Searching for the best lower bound from a fixed number of operators: 4 electrons in 6 orbitals of [H₂Al···H···SiH₃]⁺ with H1 1.78 Å from Al and 1.69 Å from Si

The reacting complex [H₂Al···H···SiH₃]⁺, with H1 1.78 Å from Al and 1.69 Å from Si, in a straight line. Bond lengths in Å: Si–H8 1.46. We keep 4 electrons in 6 localized RHF/cc-pVDZ orbitals, and freeze the other 28. Filled in the mean field: 1 = σ(Si–H8), 2 = σ(Al–H1–Si). Empty: 3 = σ*(H1–Si), 4 = p(Al), 5 = σ*(Si–H8), 6 = σ*(H1–Al).

Let a_p and b_p remove an up and a down electron from orbital p, and E_pq = a_p†a_q + b_p†b_q. Then H = Σ h_pq E_pq + ½ Σ (pq|rs) (E_pq E_rs − δ_qr E_ps) is defined by these rounded integrals, with h_pq = h_qp and (pq|rs) = (qp|rs) = (rs|pq). Any others are set to zero. That can drop small repulsion integrals. With that and the rounding, this H is only a model of the active space. Energies are in millihartree.
h11 = −1827, h22 = −1844, h33 = −1265, h44 = −864, h55 = −1188, h66 = −888, h12 = −55, h13 = 53, h14 = 7, h15 = 9, h16 = 4, h23 = −22, h24 = −7, h25 = −26, h26 = −150, h34 = 1, h35 = 91, h36 = 80, h45 = −21, h46 = 7, h56 = −27
(11|11) = 592, (11|22) = 239, (11|33) = 319, (11|44) = 129, (11|55) = 499, (11|66) = 153, (22|22) = 559, (22|33) = 383, (22|44) = 235, (22|55) = 259, (22|66) = 338, (33|33) = 387, (33|44) = 165, (33|55) = 321, (33|66) = 225, (44|44) = 313, (44|55) = 135, (44|66) = 280, (55|55) = 469, (55|66) = 163, (66|66) = 325
(13|13) = 22, (15|15) = 116, (23|23) = 77, (24|24) = 7, (25|25) = 11, (26|26) = 59, (35|35) = 24, (36|36) = 15, (46|46) = 20
(11|14) = −8, (11|15) = −80, (11|16) = −11, (11|23) = −38, (11|25) = 29, (11|26) = 29, (22|12) = 8, (22|13) = −28, (22|15) = 37, (22|16) = 6, (22|23) = 92, (22|25) = −21, (22|26) = 92, (22|35) = −40, (22|36) = 43, (22|56) = −10, (33|12) = 7, (33|15) = 41, (33|26) = 66, (33|35) = −8, (33|36) = 14, (44|13) = −9, (44|15) = 9, (44|23) = 32, (44|25) = −7, (44|26) = −25, (44|35) = −10, (55|13) = −6, (55|14) = −6, (55|15) = −70, (55|16) = −8, (55|23) = −35, (55|25) = 22, (55|26) = 34, (66|13) = −14, (66|15) = 16, (66|16) = 6, (66|23) = 61, (66|25) = −13, (66|26) = 6, (66|35) = −19, (66|36) = 15, (66|56) = −6
(12|13) = −7, (12|15) = 11, (12|23) = −6, (12|35) = −7, (13|25) = −6, (13|35) = 19, (15|23) = −8, (15|26) = 8, (15|35) = −9, (23|25) = −17, (23|26) = 17, (23|35) = −9, (23|36) = 27, (23|56) = −6, (24|46) = −10, (25|35) = −7, (25|36) = −6, (26|35) = −10, (26|36) = 21

E₀ is the lowest energy of this finite-basis H for 4 electrons with total spin 0. ⟨H⟩ is linear in the moments γ_pq = ⟨E_pq⟩ and Γ(pq|rs) = ⟨E_pq E_rs⟩ − δ_qr γ_ps, the spin-free one- and two-electron reduced density matrices (RDMs). As H is real, we can take the state to be real, with γ_pq = γ_qp and Γ(pq|rs) = Γ(rs|pq) = Γ(qp|sr). Minimizing ⟨H⟩ over all values of the moments that meet a chosen set of necessary conditions is a semidefinite program, and gives a lower bound (the variational 2-RDM method, or bootstrap).

Our operators are the excitations E_pq, the triplet excitations M_pq = √6 b_p†a_q, the singlet pairs S_pq = b_q a_p + b_p a_q, the triplet pairs T_pq = √6 a_q a_p, the hole pairs S† and T†, and c_p = √2 a_p and c†. The square roots only clear fractions. Averaging a state over all directions of its spin leaves γ and Γ unchanged, so we always do so, for trial states too. Then γ and Γ determine the averages of our operators' products. Normal ordering gives
⟨S_pq†S_rs⟩ = Γ(pr|qs) + Γ(ps|qr)
For holes, add 2δ_pq w_rs + 2δ_rs w_pq − δ_ps w_rq − δ_rq w_ps to each Γ(pq|rs), where w = δ − γ.

The N-representability conditions that we impose are:
- Sum rules, two for the number of electrons and one for the total spin: Σ γ_pp = 4, Σ_r Γ(pq|rr) = 3γ_pq and Σ_r Γ(pr|rq) = 0.
- Box bounds: 0 ≤ γ_pp ≤ 2, 0 ≤ Γ(pp|qq) ≤ 4, and any other γ is within ±1 and Γ within ±2.
- ⟨A†A⟩ ≥ 0 for each single operator A above.
- The square O†O has ⟨O†O⟩ ≥ 0 for every real combination O of the operators in a chosen basis, so that their moment matrix ⟨A†B⟩ is positive semidefinite. It has a block for each type of operator, and the constant 1 counts as type E. Complete blocks give the P (S, T), Q (S†, T†) and G (E, M) conditions.

This H is small enough to diagonalize, so we do that first. To make a trial state, we take the main kets of the exact lowest state, and optimize and round their amplitudes. This trial state, which we don't normalize, gives an upper bound. In its kets, pq creates the singlet pair a_p†b_q† + a_q†b_p†, and pp creates a_p†b_p†.
ψ = 500|11 22⟩ − 47|22 55⟩ − 31|11 33⟩ − 21|11 66⟩ + 8|11 24⟩ + 7|11 35⟩ − 7|22 33⟩ − 5|11 23⟩ − 3|11 36⟩ − 3|11 55⟩ − 3|12 35⟩ − 3|15 26⟩ − 3|16 22⟩ + 3|33 55⟩ − 2|11 44⟩ − 2|13 22⟩ − 2|22 56⟩ + 2|55 66⟩ − |12 33⟩ − |12 55⟩ + |22 35⟩
Its energy is U ≈ −5255.047, and its correlation energy, counted from its first ket, is 20. The orbitals hold 1.98, 1.99, 0.01, 0.00, 0.02 and 0.00 electrons. By the gap we mean U minus the lower bound, and by a gain or loss a rise or fall of the lower bound. We also solve with complete blocks beforehand, and use that bound and E₀ to judge our progress and decide when to stop.

We start with these operators in the basis:
Complete blocks: T
The bound is then −11650.

We may add 8 operators, and want the smallest gap. We first choose them greedily. At each step we look for single operators or small groups that would rule out the current minimizer, and shortlist them, mainly by cheap estimates that use ψ. We try each candidate by solving again, and keep the one that raises the bound most per operator. Those that we show or work through are picked afterwards: the winner, and a sample that favours large gains and violations. Choices are made before rounding, and ties or very near ties are broken arbitrarily. Gains, losses and computed bounds follow from the rounded gaps, so a very small gain or loss shows as zero. Moments, matrix entries, weights and other diagnostics are each rounded from unrounded values, so they can disagree in the last digits, or show as zero when small. Numbers are computed in floating point unless they are called proved. Proved bounds are rounded outwards, and the windows between them come from the printed numbers. By the minimizer we mean the optimal moments, taken near their analytic centre if they aren't unique.

The dual solution is a certificate: it writes ⟨H⟩ as the bound plus nonnegative terms, such as weighted squares. A term's slack is its value in ψ, so the slacks add up to the gap and show where the bound, or ψ, falls short. In a tight certificate, an operator's square can therefore have a large weight only if the operator nearly annihilates ψ. A certificate's split into squares isn't unique, so squares that we quote in different places can come from different splits.

Step 1. The gap is 6395. We try 12 candidates, and show 9.
Terms with most slack, taking at most one from each block: 183(2 + Γ(22|23)) has 362; 178(2 − Γ(11|15)) has 356.
(a) The minimizer has Γ(22|26) = −2 (0.00 in ψ; coefficient 184 in ⟨H⟩, counting every term with this moment) and Γ(22|23) = −2 (−0.02 in ψ; coefficient 184 in ⟨H⟩). For A = S22†, B = S23†, C = S26† and D = S36†,
⟨A†A⟩ = 4 − 4γ22 + 2Γ(22|22) = 0
⟨A†B⟩ = −2γ23 + 2Γ(22|23) = −4, ⟨B†B⟩ = 2 − γ22 − γ33 + Γ(22|33) + Γ(23|32) = 0.03
⟨A†C⟩ = −2γ26 + 2Γ(22|26) = −4.47, ⟨B†C⟩ = −γ36 + Γ(22|36) + Γ(23|62) = −4, ⟨C†C⟩ = 2 − γ22 − γ66 + Γ(22|66) + Γ(26|62) = 0
⟨A†D⟩ = 2Γ(23|26) = −4, ⟨B†D⟩ = −γ26 + Γ(23|36) + Γ(26|33) = −4.23, ⟨C†D⟩ = −γ23 + Γ(23|66) + Γ(26|63) = −4, ⟨D†D⟩ = 2 − γ33 − γ66 + Γ(33|66) + Γ(36|63) = 1.97
So O = A + B + C + 0.9D has ⟨O†O⟩ = −45, against 1.6 in ψ.
Adding S22†, S23†, S26† and S36† would constrain Γ(22|23), Γ(22|26), Γ(23|66), Γ(23|36) and 5 more, whose box-bound terms have slack 362 + 232 + 231 + 140 + 458 = 1423. They gain 1485.
(b) The minimizer has Γ(23|36) = −2 (0.00 in ψ; coefficient 54 in ⟨H⟩) and Γ(26|33) = −2 (0.00 in ψ; coefficient 132 in ⟨H⟩). For A = S23, B = S26 and C = S36,
⟨A†A⟩ = Γ(22|33) + Γ(23|32) = 0
⟨A†B⟩ = Γ(22|36) + Γ(23|62) = −4, ⟨B†B⟩ = Γ(22|66) + Γ(26|62) = 0
⟨A†C⟩ = Γ(23|36) + Γ(26|33) = −4, ⟨B†C⟩ = Γ(23|66) + Γ(26|63) = −4, ⟨C†C⟩ = Γ(33|66) + Γ(36|63) = 0
So O = A + B + C has ⟨O†O⟩ = −24, against less than 0.1 in ψ.
Adding S23, S26 and S36 would constrain Γ(23|66), Γ(23|36), Γ(22|36), Γ(26|33) and 2 more, whose box-bound terms have slack 231 + 140 + 136 + 96 + 158 = 761. They gain 817.
Gains from other candidates: M11 and M15 → 395; M13, M15, M23 and M53 → 376; M13, M23 and M53 → 240; M22 and M23 → 367; S23, S25, S26 and S36 → 1116; S22† and S23† → 367; S22†, S23† and S26† → 874.
We keep S22†, S23†, S26† and S36†.

In tables, O combines the new operators, and perhaps some already in the basis, so that its square has a negative average at the minimizer.

Step 2. The gap is 4910. We try 22 candidates, and show 7.
The off-diagonal moments that lower the minimizer's energy most, relative to ψ, are Γ(11|15) = 2 (0.00 in ψ; coefficient −160 in ⟨H⟩), Γ(15|55) = 2 (0.00 in ψ; coefficient −140 in ⟨H⟩), Γ(15|15) = −2 (−0.19 in ψ; coefficient 116 in ⟨H⟩) and Γ(15|33) = −2 (0.00 in ψ; coefficient 82 in ⟨H⟩).
The minimizer has Γ(13|52) = 2 (0.00 in ψ; coefficient −12 in ⟨H⟩) and Γ(12|53) = 2.00 (0.00 in ψ; coefficient −14 in ⟨H⟩). For A = S15† and B = S23†,
⟨A†A⟩ = 2 − γ11 − γ55 + Γ(11|55) + Γ(15|51) = 0.00
⟨A†B⟩ = Γ(12|53) + Γ(13|52) = 4.00, ⟨B†B⟩ = 2 − γ22 − γ33 + Γ(22|33) + Γ(23|32) = 0.09
So O = A − B has ⟨O†O⟩ = −7.9, against 0.01 in ψ.
Adding S15† would constrain Γ(13|52), whose box-bound term has slack 52. It gains 52.
Other candidates:
add | O | ⟨O†O⟩ | in ψ | gain
M11, M15 | M11 + M15 | −13 | 0.1 | 390
S12†, S13† | S12† − S13† + S22† | −24 | <0.1 | 373
S24† | S22† + S24† | −0.62 | 0.038 | 0
S25† | S22† − S25† | −7.9 | 0.04 | 354
S25†, S33† | S22† − S25† + 0.7 S33† | −17 | 1.6 | 766
S33† | S22† + S26† + S33† | −12 | 3.5 | 378
We keep S25† and S33†. The new certificate has S33† in the square of S23† + 0.92 S22† + 0.64 S26† + 0.25 S33† + …, with weight 85, and its cross terms with S33† supply all of the coefficient 77 of Γ(23|23) in ⟨H⟩.

Steps 3 and 4, showing only what we keep:
step | gap | add | O | ⟨O†O⟩ | in ψ | gain
3 | 4144 | S66† | S22† + S23† + S66† | −12 | 3.7 | 296
4 | 3848 | S12† | S12† + 0.7 S22† + 0.7 S26† | −11 | <0.1 | 224

With 8 operators added, the bound is −8879 and the gap is 3624.

Later choices can make earlier ones redundant, so we next try swaps. We take out each of the added operators in turn, try up to 20 likely others in its place, and list the best of them. For up to seven rounds we make the best swap, unless it gains very little. After the first round, a table may show only the best swap and a random sample of the others.

Swap 1. The gap is 3624.
Slack in each block or other part of the certificate, leaving out any that rounds to zero: box bounds 3367, single operators 6, S† 146, T 105.
Terms with most slack: 178(2 − Γ(11|15)) has 356; 158(2 − Γ(15|55)) has 316.
Off the diagonal, the energy is lowered most by Γ(11|15) = 2 (0.00 in ψ; coefficient −160 in ⟨H⟩), Γ(15|55) = 2 (0.00 in ψ; coefficient −140 in ⟨H⟩), Γ(15|15) = −2 (−0.19 in ψ; coefficient 116 in ⟨H⟩) and Γ(15|33) = −2 (0.00 in ψ; coefficient 82 in ⟨H⟩).
take out | gap without it | put in | gap then
S12† | 3848 | S35† | 3636
S22† | 4738 | S13† | 4349
S23† | 4900 | S35† | 4578
S25† | 4082 | S15† | 3766
S26† | 4719 | S13† | 4306
S33† | 4040 | S35† | 3716
S36† | 4440 | S35† | 4050
S66† | 3917 | S15† | 3609
Without S66†, the minimizer has Γ(12|51) = −2 (0.00 in ψ; coefficient 22 in ⟨H⟩) and Γ(11|25) = −2 (0.00 in ψ; coefficient 58 in ⟨H⟩). For A = S12† and B = S15†,
⟨A†A⟩ = 2 − γ11 − γ22 + Γ(11|22) + Γ(12|21) = 0.24
⟨A†B⟩ = −γ25 + Γ(11|25) + Γ(12|51) = −4.00, ⟨B†B⟩ = 2 − γ11 − γ55 + Γ(11|55) + Γ(15|51) = 0.02
So O = A + B has ⟨O†O⟩ = −7.7, against less than 0.01 in ψ.
We swap S66† for S15†.

Swap 2. The gap is 3609.
take out | gap without it | put in | gap then
S12† | 4019 | S11† | 3519
S22† | 4615 | S11† | 4093
S23† | 4887 | S11† | 4398
S26† | 4682 | S11† | 4159
S33† | 4103 | S11† | 3615
S36† | 4409 | S11† | 3895
Without S12†, the minimizer has Γ(11|15) = 2 (0.00 in ψ; coefficient −160 in ⟨H⟩). For A = S11† and B = S15†,
⟨A†A⟩ = 4 − 4γ11 + 2Γ(11|11) = 0
⟨A†B⟩ = −2γ15 + 2Γ(11|15) = 4.29, ⟨B†B⟩ = 2 − γ11 − γ55 + Γ(11|55) + Γ(15|51) = 0.01
So O = A − B has ⟨O†O⟩ = −8.6, against 0.04 in ψ.
We swap S12† for S11†.

Swap 3. The gap is 3519.
take out | gap without it | put in | gap then
S15† | 4030 | S55† | 3671
S25† | 3951 | S55† | 3397
S26† | 4561 | S55† | 3894
S33† | 4039 | S55† | 3406
S36† | 4318 | S55† | 3658
Without S25†, the minimizer has Γ(15|55) = 2 (0.00 in ψ; coefficient −140 in ⟨H⟩) and Γ(15|15) = −2 (−0.19 in ψ; coefficient 116 in ⟨H⟩). For A = S11†, B = S15† and C = S55†,
⟨A†A⟩ = 4 − 4γ11 + 2Γ(11|11) = 0.04
⟨A†B⟩ = −2γ15 + 2Γ(11|15) = 0.03, ⟨B†B⟩ = 2 − γ11 − γ55 + Γ(11|55) + Γ(15|51) = 0.02
⟨A†C⟩ = 2Γ(15|15) = −4, ⟨B†C⟩ = −2γ15 + 2Γ(15|55) = 3.98, ⟨C†C⟩ = 4 − 4γ55 + 2Γ(55|55) = 3.99
So O = A − B + C has ⟨O†O⟩ = −12, against 3.3 in ψ.
We swap S25† for S55†.

Swap 4. The gap is 3397.
take out | gap without it | put in | gap then
S11† | 4053 | S25† | 3574
S15† | 4195 | S25† | 3671
S22† | 4335 | S25† | 3845
S23† | 4437 | S25† | 4090
S26† | 4395 | S25† | 3894
S33† | 3903 | S25† | 3406
S36† | 4134 | S25† | 3658
S55† | 3951 | S25† | 3519
These swaps would gain very little, if anything, so we stop.

A greedy search favours the blocks that it has already opened. So for each block that lacks more than 6 operators at the start, we also try filling it first, and using the others only once it stops gaining. In both stages we undo any last steps that gain little per operator. These are the operators picked, with the gap after each:
Block E first: E23, E26 and E63 → 5823; E66 → 5339; E44 → 4936; E22 → 4606; E25 → 4144; the constant → 3653.
Block M first: M11 and M15 → 6000; M23 → 5642; M55 → 4996; M25 → 4482; M33 → 3964; M26 → 3412; M44 → 2998.
Block S first: S23, S25, S26 and S36 → 5279; S22 → 4584; S33 → 4187; S66 → 3807; S35 → 3565.
Block S† first: we end with the same operators as the greedy search.
Block T† first: we find no operator or small group in it that is worth adding.
We also try a beam search, with a tighter shortlist. It extends each basis by only its most promising candidates, and keeps the best four such bases of each size, counting those with equal gaps as one. It picks these, with the gap after each: M22 and M23 → 6028; M26 → 5523; M66 → 5103; M44 → 4535; M15 → 4087; M33 → 3219; M25 → 2727.

We can also work downwards, by completing blocks and then repeatedly dropping the new operators that the certificate needs least, until few enough are left:
blocks completed | new operators | gap with them all | left after pruning | gap
E | 37 | 25.45 | 1, E11, E15, E22, E23, E26, E33, E55 | 3371
M | 36 | 30.0 | M11, M15, M22, M23, M25, M26, M33, M55 | 3003
S | 21 | 114.1 | S12, S13, S15, S22, S23, S25, S33, S35 | 3979
S† | 21 | 381 | S11†, S12†, S13†, S15†, S22†, S23†, S33†, S55† | 3915
all | 142 | 0.856 | 1, E11, E15, E23, E51, E55, S22, S23 | 4525
We also try completing block T†, but even that doesn't beat the greedy choice, so we don't prune it.

The best choice that we kept is M15, M22, M23, M25, M26, M33, M44 and M66, with a gap of 2727 against the greedy 3624. It has 0 operators in common with the greedy choice.

Completing every block, which gives all of P, Q and G, would leave a gap of 0.856. Adding the T1 and T2 conditions as well, ⟨O†O + OO†⟩ ≥ 0 for every cubic O, would leave 0.111.

The sum-of-squares certificate for the conditions that we chose, rounded to rational numbers and verified in exact arithmetic, proves E₀ ≥ −7982. These are some of its main squares:
weight | operator | slack
174 | T36 + 0.33 T26 − 0.09 T23 − 0.07 T35 + … | 0.01
133 | T26 + 0.41 T23 − 0.17 T56 − 0.15 T16 + … | 0.1
101 | M23 − 0.44 M22 − 0.41 M66 − 0.24 M44 + … | 2
100 | T56 − 0.47 T35 − 0.13 T16 + 0.07 T15 + … | 0.1
85 | M25 + 0.25 M22 + 0.21 M66 + 0.16 M44 + … | 0.2
55 | M15 − 0.77 M33 − 0.6 M22 − 0.48 M66 + … | 3
Since T36 takes an electron from the nearly empty σ*(H1–Al), it nearly annihilates ψ, and its square averages to about 0 there.
Since T26 takes an electron from the nearly empty σ*(H1–Al), it nearly annihilates ψ, and its square averages to only 0.0003 there.

With the trial state, we have proved −7982 ≤ E₀ ≤ −5255, a window of 2727, or 136 times ψ's correlation energy. Our earlier diagonalization gave E₀ ≈ −5255.2, so the lower bound is off by 2726.8 and the upper by 0.2.